Conditions for an energy difference from 2-RDM bounds: 8 electrons in 7 orbitals of the anion [NH-]CN with its N1–C bond stretched to 2.10 Å

The anion CH₅N₂⁻ (SMILES [NH-]CN, with its heavy atoms numbered from the left), with its N1–C bond stretched from 1.35 to 2.10 Å. Bond lengths in Å: N1–H4 1.04; C–H6 1.11. We keep 8 electrons in 7 localized RHF/def2-SVP orbitals, and freeze the other 18. Filled in the mean field: 1 = σ(N1–H4), 2 = σ(C–H6), 3 = σ(N1–C), 4 = p(N1). Empty: 5 = σ*(N1–C), 6 = σ*(C–H6), 7 = σ*(N1–H4).

H = Σ h_pq E_pq + ½ Σ (pq|rs)(E_pq E_rs − δ_qr E_ps), where E_pq = a_p†a_q + b_p†b_q, and a and b annihilate up and down electrons. Our bounds are for this finite model, defined by these rounded integrals, with h_pq = h_qp, (pq|rs) = (qp|rs) = (rs|pq) and all others zero. Repulsion integrals under 8 were replaced by their mean field. All energies are in millihartree.
h11 = −3295, h22 = −2635, h33 = −2889, h44 = −2894, h55 = −2844, h66 = −1825, h77 = −2354, h12 = 8, h13 = −71, h15 = −62, h16 = −13, h17 = −455, h23 = −141, h24 = 2, h25 = 94, h26 = −246, h27 = −9, h34 = −2, h35 = −244, h36 = −38, h37 = −26, h56 = 33, h57 = −53, h67 = 2
(11|11) = 740, (11|22) = 183, (11|33) = 344, (11|44) = 531, (11|55) = 469, (11|66) = 188, (11|77) = 665, (22|22) = 692, (22|33) = 367, (22|44) = 208, (22|55) = 307, (22|66) = 629, (22|77) = 182, (33|33) = 541, (33|44) = 377, (33|55) = 486, (33|66) = 388, (33|77) = 336, (44|44) = 630, (44|55) = 517, (44|66) = 211, (44|77) = 520, (55|55) = 583, (55|66) = 320, (55|77) = 467, (66|66) = 625, (66|77) = 187, (77|77) = 654
(13|13) = 13, (14|14) = 44, (15|15) = 30, (17|17) = 169, (23|23) = 16, (25|25) = 11, (26|26) = 152, (34|34) = 14, (35|35) = 149, (36|36) = 23, (37|37) = 8, (45|45) = 25, (47|47) = 26, (56|56) = 13, (57|57) = 25
(11|16) = 13, (11|17) = 44, (11|25) = −19, (11|26) = 23, (11|35) = 126, (11|36) = −10, (11|37) = 17, (22|15) = 10, (22|17) = 22, (22|23) = 22, (22|25) = 12, (22|27) = 9, (22|35) = −101, (22|36) = 35, (22|56) = −13, (33|13) = 17, (33|15) = 21, (33|17) = 62, (33|23) = 19, (33|25) = −18, (33|26) = 85, (33|35) = −58, (33|57) = 9, (44|17) = 135, (44|25) = −22, (44|26) = 23, (44|35) = 137, (44|57) = −9, (55|13) = 11, (55|15) = 11, (55|17) = 127, (55|23) = 8, (55|25) = −22, (55|26) = 62, (55|35) = 70, (66|15) = 11, (66|17) = 21, (66|23) = 17, (66|25) = 11, (66|26) = 8, (66|27) = 8, (66|35) = −113, (66|36) = 25, (77|16) = 12, (77|17) = 39, (77|25) = −19, (77|26) = 21, (77|35) = 126, (77|37) = 14, (77|57) = −8
(13|15) = 19, (13|17) = 9, (13|57) = 14, (14|47) = 27, (15|37) = 12, (15|57) = 24, (17|35) = 52, (23|25) = −11, (23|26) = 14, (23|35) = −12, (23|36) = 15, (23|56) = −11, (25|26) = −8, (25|36) = −9, (25|56) = 9, (26|35) = −41, (26|56) = 10, (34|45) = 16, (36|56) = −16, (37|57) = 13

Let Δ be the energy of the lowest doublet with 7 electrons less that of the lowest singlet with 8, which is an ionization energy within these orbitals. The difference of two lower bounds only estimates Δ. A rigorous window takes each lower bound against the other state's upper bound, so its width is the sum of the two gaps. Which conditions narrow it? The variational 2-RDM (two-electron reduced density matrix) lower bound, or bootstrap, is a semidefinite program. Its unknowns are the one- and two-body moments (expectation values), and it minimizes ⟨H⟩ under conditions that the true state meets. The moments that it finds, the minimizer, need not be those of any state. They can be taken real, and averaged over spin rotations. For an open shell, averaging over rotations makes the program smaller but the bound weaker. We start with the sum rules ⟨N⟩ = 8, ⟨E_pq N⟩ = 8⟨E_pq⟩ and ⟨S²⟩ = 0 for the singlet, or ⟨N⟩ = 7, ⟨E_pq N⟩ = 7⟨E_pq⟩ and ⟨S²⟩ = ¾ for the doublet, and with ⟨O†O⟩ ≥ 0 for every O that removes two electrons (the P condition), adds two (Q) or moves one (G). At each step we try further conditions, going on to larger ones, up to a limit, if none gains much. We shortlist them by their results, and from that list keep for both states the cheapest that narrows the window at least three quarters as much as the best. Where a cost differs between the states we give the larger.

For orbital 1, say, α1 = a1†a1, β1 = b1†b1, α1′ = 1 − α1, n1 = E11, m1 = 2 − n1, q1 = n1 − 1, S1 is its spin, and z1, s1 and d1 project on zero, single and double occupation. Numbers are computed in floating point unless they are called proved. Proved bounds are rounded outwards. Unproved energies and gains can be off by 1 in their last digit, as we round them so that they add up. Working uses the printed numbers, an expectation value given without working uses the unrounded moments, and a 0 may be a small number rounded.

The upper bounds come from trial states. Their main configurations are given as the number of electrons in each orbital, with their weights rounded down.
With 8 electrons, the lowest singlet eigenvector is at −13022.913, with 2222000 94.2%, 2202200 2.7%, 0222002 0.80%, 2022020 0.76%, 2212100 0.44%, 1212101 0.28%.
With 7 electrons, the lowest doublet eigenvector is at −13030.782, with 2221000 78.9%, 2211100 12.8%, 2201200 3.0%, 2121100 1.4%, 1221001 1.0%, 2021020 0.60%.
They put Δ at −7.869.

Step 1. P, Q and G leave gaps of 5.197 and 9.172. So the difference of the two lower bounds has an error of −3.975, and the window on Δ has width 14.369.

We look at the singlet. We show a few of the moments, rounded, in units of 10⁻⁴. We mostly pick ones that differ a lot from the trial state's, or that a test below depends on.
moment | meaning | trial state | minimizer
m1m3 | holes in σ(N1–H4) times holes in σ(N1–C) | 46 | 190
m1n6 | holes in σ(N1–H4) times electrons in σ*(C–H6) | 4 | 124
m2n6 | holes in σ(C–H6) times electrons in σ*(C–H6) | 347 | 381
m3n6 | holes in σ(N1–C) times electrons in σ*(C–H6) | 37 | 201
n5n6 | electrons in σ*(N1–C) times electrons in σ*(C–H6) | 34 | 185
E53² | a pair from σ(N1–C) to σ*(N1–C) | −3298 | −3446
E71² | a pair from σ(N1–H4) to σ*(N1–H4) | −1825 | −1947
Against the trial state, the minimizer changes the terms of H that move no electrons by +4.93. Among the others, it saves most on moving a pair from σ(N1–C) to σ*(N1–C) (−2.21), then a pair from σ(N1–H4) to σ*(N1–H4) (−2.05), then two electrons from σ(C–H6) and σ(N1–C) to σ*(N1–C) and σ*(C–H6) (−1.28).
With K = n5 + n6 + n7 electrons excited, ⟨K(K − 1)⟩/⟨K⟩ would be 1 for double excitations alone. It is 1.02 in the trial state and 1.55 in the minimizer, whose excitations come in larger bunches.

To find the numbered tests, we scan thousands of simple inequalities at the minimizer, and pick a few that it breaks, favouring short ones with a large estimated gain.

(1) An odd number of electrons in σ(C–H6), σ(N1–C) and σ*(C–H6) leaves a net spin. With Y = m2 + m3 − n6 − 1 and T = S2 + S3 − S6, Y + 2Tz is odd, so its square is at least 1, and averaging over rotations gives 3Y² + 4T² ≥ 3.
⟨Y²⟩ = ⟨1 − m2 − m3 + 3 n6 + 2 z2 + 2 z3 + 2 d6 + 2 m2m3 − 2 m2n6 − 2 m3n6⟩ = 10000 − 205 − 724 + 3(213) + 2(88) + 2(323) + 2(97) + 2(69) − 2(381) − 2(201) = 9700
⟨T²⟩ = ⟨¾ s2 + ¾ s3 + ¾ s6 + 2 S2·S3 − 2 S2·S6 − 2 S3·S6⟩ = ¾(29) + ¾(78) + ¾(19) + 2(−19) − 2(−11) − 2(16) = 46.5
⟨3Y² + 4T² − 3⟩ = 3(9700) + 4(46.5) − 30000 = −714, which is impossible. The trial state gives 98.

We look at the doublet.
moment | meaning | trial state | minimizer
d5 | σ*(N1–C) doubly occupied | 326 | 418
z1 | σ(N1–H4) empty | 77 | 120
S2·S4 | spin correlation of σ(C–H6) and p(N1) | −32 | −159
S4·S5 | spin correlation of p(N1) and σ*(N1–C) | 305 | 555
E53² | a pair from σ(N1–C) to σ*(N1–C) | −3192 | −3423
Against the trial state, the minimizer changes the terms of H that move no electrons by +9.67. Among the others, it saves most on moving a pair from σ(N1–C) to σ*(N1–C) (−3.44), then an electron from σ(N1–C) to σ*(N1–C) (−3.39), then a pair from σ(N1–H4) to σ*(N1–H4) (−3.26).

(2) The spin of p(N1) can couple to σ*(N1–C) only while that holds one electron, and S4·S5 is −¾ in a singlet and ¼ in a triplet. So S4·S5 ≤ ¼ s5.
⟨¼ s5 − S4·S5⟩ = ¼(1416) − 555 = −201, which is impossible. The trial state gives 74. Mixing in 201/275 ≈ 73% of the trial state would repair it, so alone it can close at most that much of the gap.

(3) The spin of σ(N1–H4) can't pair fully with p(N1) and σ*(N1–H4) at once. They have spin j ≤ 1, and its product with a spin ½ is at least −(j + 1)/2. So S1·(S4 + S7) ≥ −s1.
⟨s1 + S1·S4 + S1·S7⟩ = 99 + (−74) + (−66) = −41, which is impossible. The trial state gives 24.4.

Erdahl's T1 condition is ⟨O†O + OO†⟩ ≥ 0 for any sum O of products of three annihilators. The three-body terms cancel. T2 is like T1, but for products of a creator followed by two annihilators. T2′ extends T2 by letting each of its two squares add its own single annihilators, on any of the same orbitals, to O. Braces limit O to some orbitals. Doublet or quartet limits O to that spin. We can ask that a few orbitals have a positive reduced density matrix, with only the electron numbers and spins that the other orbitals can complete. Its higher moments are new unknowns, shared with any other condition on those orbitals.
A condition's cost is its number of Lagrange multipliers: one for an equation or inequality, and r(r + 1)/2 for each spin block with r rows, which makes 3724 for P, Q and G. Its gain is the rise in the bound when we add it and solve again.
To search for good orbitals for a type of condition, we estimate the gains of many choices for one state, solve with up to three of the most promising, and list the best for that state. Other candidates may just take the orbitals of a numbered test. In all we solve with 20 conditions, and list 10.
condition | cost | singlet's gain | doublet's gain | error | width
(1) alone | 1 | 0.612 | 0.000 | −4.587 | 13.757
(2) alone | 1 | 0.000 | 0.731 | −3.244 | 13.638
density matrix of {4,5} | 15 | 0.000 | 0.732 | −3.243 | 13.637
T1 on {3,4,5} | 37 | 0.024 | 1.850 | −2.149 | 12.495
quartet T2 on {1,4,7} | 45 | 0.072 | 0.863 | −3.184 | 13.434
T2′ on {3,6} | 81 | 0.114 | 0.000 | −4.089 | 14.255
T2′ on {4,5} | 81 | 0.000 | 0.192 | −3.783 | 14.177
(1) for every choice of orbitals | 105 | 0.812 | 0.000 | −4.787 | 13.557
density matrix of {1,4,7} | 105 | 0.601 | 1.866 | −2.710 | 11.902
T2 on {3,4,5} | 423 | 0.010 | 2.130 | −1.855 | 12.229
We keep T1 on {3,4,5}, and the gaps become 5.173 and 7.322.

Step 2. The doublet has the larger gap.
moment | meaning | trial state | minimizer
d7 | σ*(N1–H4) doubly occupied | 76 | 119
S2·S4 | spin correlation of σ(C–H6) and p(N1) | −32 | 62
S3·S4 | spin correlation of σ(N1–C) and p(N1) | −411 | −537
S4·S7 | spin correlation of p(N1) and σ*(N1–H4) | 27 | 71
E71² | a pair from σ(N1–H4) to σ*(N1–H4) | −1713 | −1900

The negative eigenvalues of the whole T1 matrix, over spin orbitals, add up to −1505 in those units, with most weight on products of the orbitals 345 (14%), 147 (10%), 246 (9%) and 137 (9%). Those of T2 add up to −7210, led by 5†35 (5%), 5†45 (4%), 3†35 (4%) and 3†34 (4%).

(4) W = S1·S7 − S4·S7 vanishes unless σ*(N1–H4) has an unpaired electron. If only orbital 1 has one too, W ≥ −¾, and if only 4 has, W ≥ −¼. If both have, W is 0 in the quartet and ±½√3 in the doublets. So, rounding down, W ≥ −⅞ s7.
⟨⅞ s7 + S1·S7 − S4·S7⟩ = ⅞(98) + (−68) − 71 ≈ −53, which is impossible. The trial state gives 31.

(5) The spin of p(N1) can couple to σ*(N1–H4) only while that holds one electron. So S4·S7 ≤ ¼ s7.
⟨¼ s7 − S4·S7⟩ = ¼(98) − 71 = −46.5, which is impossible. The trial state gives 8.7.

Three sets in braces give the orbitals for each of O's three factors.
We solve with 18 conditions, and list 9.
condition | cost | singlet's gain | doublet's gain | error | width
density matrix of {4,7} | 15 | 0.000 | 0.318 | −1.831 | 12.177
(5) for every choice of orbitals | 42 | 0.241 | 0.393 | −1.997 | 11.861
T2′ on {4,7} | 81 | 0.000 | 0.220 | −1.929 | 12.275
density matrix of {1,4,7} | 105 | 0.588 | 1.862 | −0.875 | 10.045
(4) for every choice of orbitals | 210 | 0.210 | 0.409 | −1.950 | 11.876
T1 on {1,4,5,7} | 220 | 1.108 | 1.951 | −1.306 | 9.436
doublet T2 on {1,5,7}†{1,4}{4,7} | 231 | 0.000 | 1.392 | −0.757 | 11.103
quartet T2 on {1,3,5,7} | 300 | 2.139 | 1.395 | −2.893 | 8.961
T2 on {1,3,7} | 423 | 1.044 | 0.282 | −2.911 | 11.169
We keep T1 on {1,4,5,7}, and the gaps become 4.065 and 5.371.

Step 3. The doublet has the larger gap.
moment | meaning | trial state | minimizer
z1 | σ(N1–H4) empty | 77 | 103
S2·S4 | spin correlation of σ(C–H6) and p(N1) | −32 | 71
S3·S4 | spin correlation of σ(N1–C) and p(N1) | −411 | −512
S4·S6 | spin correlation of p(N1) and σ*(C–H6) | −2 | 49
E53 | an electron from σ(N1–C) to σ*(N1–C) | 3502 | 3506

(6) This tests the amplitude for moving two electrons from σ(N1–H4) and σ*(N1–C) to σ(N1–C) and σ*(N1–H4) with the T2 operators u = b1†a1a7, v = b6†a1a7 and w = b3†a1a5, writing (u,v) for ⟨u†v + vu†⟩.
(u,u) = ⟨α1β1′α7 + α1′β1α7′⟩ = ⟨½ m1 − z1 + ⅔ S1·S7⟩ = ½(321) − 103 + ⅔(−69) = 11.5
(v,v) = ⟨α1β6′α7 + α1′β6α7′⟩ = ⟨½ n7 + ¼ m1n6 − ¼ m1n7 − ¼ n6n7 + ⅓ S1·S6 + ⅓ S1·S7 + ⅓ S6·S7⟩ = ½(312) + ¼(124) − ¼(497) − ¼(128) + ⅓(−6) + ⅓(−69) + ⅓(15) = 10.75
(w,w) = ⟨α1β3′α5 + α1′β3α5′⟩ = ⟨½ m1 − ¼ m1m3 − ¼ m1n5 + ¼ m3n5 + ⅓ S1·S3 + ⅓ S1·S5 + ⅓ S3·S5⟩ = ½(321) − ¼(118) − ¼(132) + ¼(2752) + ⅓(−17) + ⅓(−12) + ⅓(−891) ≈ 479
(u,v) = ⟨b6†b1α1′ − b6†b1α7⟩ = ⟨½ E61m1 − ⅓ E61n7 − ⅙ E71E67⟩ = ½(21) − ⅓(−10) − ⅙(1) ≈ 13.7
(u,w) = ⟨−a7†b3†b1a5⟩ = ⟨−⅓ E31E75 − ⅙ E71E35⟩ = −⅓(−698) − ⅙(799) = 99.5
(v,w) = ⟨−a5†b6†b3a7⟩ = ⟨−⅙ E53E67 − ⅓ E63E57⟩ = −⅙(0) − ⅓(−7) ≈ 2.3
For O = 5u − 2v − w, (O,O) = 25(11.5) + 4(10.75) + 479 − 20(13.7) − 10(99.5) + 4(2.3) ≈ −450, which is impossible. The trial state gives 478.

(7) W = 8 S3·S5 + 5 S3·S4 vanishes unless σ(N1–C) has an unpaired electron. If only orbital 5 has one too, W ≥ −6, and if only 4 has, W ≥ −15/4. If both have, W is 13/4 in the quartet and −27/4 or ¼ in the doublets. So W ≥ −(27/4) s3.
⟨(27/4) s3 + 8 S3·S5 + 5 S3·S4⟩ = (27/4)(1351) + 8(−891) + 5(−512) ≈ −569, which is impossible. The trial state gives 257. So alone it can close at most 569/826 ≈ 69% of the gap.

We solve with 25 conditions, and list 11. From a long list like this one we also drop some at random, but never the best of all for that state.
condition | cost | singlet's gain | doublet's gain | error | width
(7) alone | 1 | 0.000 | 0.127 | −1.179 | 9.309
T2′ on {4,6} | 81 | 0.000 | 0.042 | −1.264 | 9.394
T2 on {1,3,6}†{1}{5,7} | 99 | 0.499 | 0.184 | −1.621 | 8.753
(7) for every choice of orbitals | 210 | 0.065 | 0.202 | −1.169 | 9.169
quartet T2 on {1,3,5,7} | 300 | 1.223 | 0.594 | −1.935 | 7.619
doublet T2 on {1,7}†{1,3,5}{3,5,7} | 406 | 0.647 | 0.497 | −1.456 | 8.292
density matrices of {1,4,7}, {1,5,7}, {2,4,6} and {3,4,5} | 420 | 0.655 | 1.021 | −0.940 | 7.760
T2 on {3,4,5} | 423 | 0.022 | 0.204 | −1.124 | 9.210
quartet T2 on {1,3,4}†{1,4,5,7}{3,4,5,7} | 465 | 0.836 | 0.783 | −1.359 | 7.817
quartet T2 on {1,3,4,5}†{1,4,5,7}{3,4,5,7} | 820 | 1.080 | 0.983 | −1.403 | 7.373
T1 on {2,3,4,5,6} | 875 | 1.493 | 1.708 | −1.091 | 6.235
We keep T1 on {2,3,4,5,6}, and the gaps become 2.572 and 3.663.

Step 4. The doublet has the larger gap.
moment | meaning | trial state | minimizer
z1 | σ(N1–H4) empty | 77 | 106
m1m2 | holes in σ(N1–H4) times holes in σ(C–H6) | 10 | 144
m1n6 | holes in σ(N1–H4) times electrons in σ*(C–H6) | 6 | 144
E71² | a pair from σ(N1–H4) to σ*(N1–H4) | −1713 | −1822
E73E31 | electrons from σ(N1–C) to σ*(N1–H4) and from σ(N1–H4) to σ(N1–C) | 233 | 289

(8) This tests the amplitude for moving an electron from σ(N1–H4) to σ*(N1–H4) with the T2 operators u = b1†a1a7, v = b3†a1a3 and w = b4†a1a4.
(u,u) = ⟨α1β1′α7 + α1′β1α7′⟩ = ⟨½ m1 − z1 + ⅔ S1·S7⟩ = ½(326) − 106 + ⅔(−68) ≈ 11.7
(v,v) = ⟨α1α3β3′ + α1′α3′β3⟩ = ⟨½ m3 − z3 + ⅔ S1·S3⟩ = ½(2041) − 339 + ⅔(−9) = 675.5
(w,w) = ⟨α1α4β4′ + α1′α4′β4⟩ = ⟨½ s4 + ⅔ S1·S4⟩ = ½(9992) + ⅔(−59) ≈ 4957
(u,v) = ⟨−a7†b3†b1a3⟩ = ⟨⅙ E71m3 − ⅓ E73E31⟩ = ⅙(59) − ⅓(289) = −86.5
(u,w) = ⟨−a7†b4†b1a4⟩ = ⟨−⅙ E71 − ⅙ E71q4 − ⅓ E41E74⟩ = −⅙(1154) − ⅙(−1) − ⅓(−1319) = 247.5
(v,w) = ⟨−a3†b4†b3a4⟩ = ⟨⅔ S3·S4⟩ = ⅔(−449) ≈ −299
For O = 20u + 2v − w, (O,O) = 400(11.7) + 4(675.5) + 4957 + 80(−86.5) − 40(247.5) − 4(−299) = −3285, which is impossible. The trial state gives 5452. So alone it can close at most 3285/8737 ≈ 38% of the gap.

We solve with 21 conditions, and list 10.
condition | cost | singlet's gain | doublet's gain | error | width
(8) alone | 1 | 0.031 | 0.082 | −1.040 | 6.122
T2 on {1,3,4}†{1}{3,4,7} | 216 | 0.139 | 0.087 | −1.143 | 6.009
quartet T2 on {1,3,5,7} | 300 | 1.198 | 0.419 | −1.870 | 4.618
quartet T2 on {1,3,5,6}†{1,5,7}{3,5,7} | 300 | 1.076 | 0.445 | −1.722 | 4.714
T2 on {1,4,7} | 423 | 0.006 | 0.139 | −0.958 | 6.090
T2′ on {1,4,7} | 606 | 0.006 | 0.139 | −0.958 | 6.090
density matrices of {1,3,5,7} and {1,4,5,7} | 1886 | 1.558 | 1.961 | −0.688 | 2.716
T2 on {1,3,5,7}†{1,5,7}{1,3,5,7} | 2130 | 1.266 | 1.233 | −1.124 | 3.736
T1 on {1,2,3,5,6,7} | 2695 | 0.927 | 1.677 | −0.341 | 3.631
quartet T2 on {1,3,4,5,7}†{1,4,5,6,7}{3,4,5,6,7} | 2850 | 1.297 | 0.622 | −1.766 | 4.316
We keep the density matrices of {1,3,5,7} and {1,4,5,7}, and the gaps become 1.014 and 1.702.

Step 5. The doublet has the larger gap.
moment | meaning | trial state | minimizer
m2n7 | holes in σ(C–H6) times electrons in σ*(N1–H4) | 11 | 127
n6n7 | electrons in σ*(C–H6) times electrons in σ*(N1–H4) | 6 | 121
S6·S7 | spin correlation of σ*(C–H6) and σ*(N1–H4) | 0 | 14
E53 | an electron from σ(N1–C) to σ*(N1–C) | 3502 | 3499
E71E53 | electrons from σ(N1–H4) to σ*(N1–H4) and from σ(N1–C) to σ*(N1–C) | −410 | −491

(9) An odd number of electrons in σ(C–H6), σ*(C–H6) and σ*(N1–H4) leaves a net spin. With Y = m2 − n6 + n7 − 1 and T = S2 + S6 − S7, Y + 2Tz is odd, so 3Y² + 4T² ≥ 3.
⟨Y²⟩ = ⟨1 − m2 + 3 n6 − n7 + 2 z2 + 2 d6 + 2 d7 − 2 m2n6 + 2 m2n7 − 2 n6n7⟩ = 10000 − 395 + 3(226) − 311 + 2(83) + 2(76) + 2(79) − 2(383) + 2(127) − 2(121) = 9694
⟨T²⟩ = ⟨¾ s2 + ¾ s6 + ¾ s7 + 2 S2·S6 − 2 S2·S7 − 2 S6·S7⟩ = ¾(228) + ¾(73) + ¾(153) + 2(−47) − 2(2) − 2(14) = 214.5
⟨3Y² + 4T² − 3⟩ = 3(9694) + 4(214.5) − 30000 = −60, which is impossible. The trial state gives 88.

We solve with 18 conditions, and list 10.
condition | cost | singlet's gain | doublet's gain | error | width
(9) for every choice of orbitals | 105 | 0.000 | 0.011 | −0.677 | 2.705
density matrix of {2,6,7} | 105 | 0.007 | 0.072 | −0.623 | 2.637
quartet T2 on {2,3,4,5} | 300 | 0.010 | 0.034 | −0.664 | 2.672
T2 on {2,6,7} | 423 | 0.002 | 0.042 | −0.648 | 2.672
quartet T2 on {2,3,5,6}†{1,3,5,6,7}{2,3,5,6,7} | 1830 | 0.200 | 0.059 | −0.829 | 2.457
quartet T2 on {2,3,5,6}†{1,3,4,5,6}{2,3,4,5,6} | 1830 | 0.126 | 0.113 | −0.701 | 2.477
doublet T2 on {1,6,7}†{2,3,5,6}{2,3,5,6,7} | 2628 | 0.058 | 0.179 | −0.567 | 2.479
T2′ on {1,3,4,5,6,7}†{2,3}{1,3,5,6} | 6363 | 0.202 | 0.223 | −0.667 | 2.291
all of T1 | 6958 | 0.218 | 0.508 | −0.398 | 1.990
doublet T2 on {1,2,3,6,7}†{1,3,6,7}{1,2,3,6,7} | 7260 | 0.128 | 0.229 | −0.587 | 2.359
We keep all of T1, and the gaps become 0.796 and 1.194.

Step 6. The doublet has the larger gap.
moment | meaning | trial state | minimizer
m1m2 | holes in σ(N1–H4) times holes in σ(C–H6) | 10 | 64
m1n6 | holes in σ(N1–H4) times electrons in σ*(C–H6) | 6 | 60
n6n7 | electrons in σ*(C–H6) times electrons in σ*(N1–H4) | 6 | 59
E62E53 | electrons from σ(C–H6) to σ*(C–H6) and from σ(N1–C) to σ*(N1–C) | 960 | 1050
E71E53 | electrons from σ(N1–H4) to σ*(N1–H4) and from σ(N1–C) to σ*(N1–C) | −410 | −482

We solve with 9 conditions, and list 4.
condition | cost | singlet's gain | doublet's gain | error | width
doublet T2 on {2,3,5,6,7}†{2,6}{3,5,6} | 1540 | 0.018 | 0.034 | −0.382 | 1.938
T2 on {2,3,5,6} | 2380 | 0.044 | 0.045 | −0.397 | 1.901
quartet T2 on {1,2,3,4,5,7} | 4095 | 0.049 | 0.045 | −0.402 | 1.896
doublet T2 on {1,2,3,5,6,7}†{2,3}{1,3,5,6,7} | 6555 | 0.238 | 0.092 | −0.544 | 1.660
We keep doublet T2 on {1,2,3,5,6,7}†{2,3}{1,3,5,6,7}, and the gaps become 0.558 and 1.102. The window is narrower, but the two errors cancel less well than before.

For comparison, P, Q and G would leave 1.341 and 1.615 with all of T1 at a cost of 6958, or 0.085 and 0.183 with all of T2′ at a cost of 74781.

For the member of the multiplet with Sz = S, which S₊ annihilates, instead of the average over rotations, P, Q and G alone would cost 10675 and leave an energy gap of 4.018 for the doublet.

For the conditions that we kept, the Lagrange multipliers write H as a constant plus terms with nonnegative expectation values (a sum-of-squares certificate, too long to print). Rounding them and the trial states, checking in exact arithmetic and rounding the result outwards proves −13023.472 ≤ E(singlet) ≤ −13022.912 and −13031.885 ≤ E(doublet) ≤ −13030.782.
So −8.973 ≤ Δ ≤ −7.310.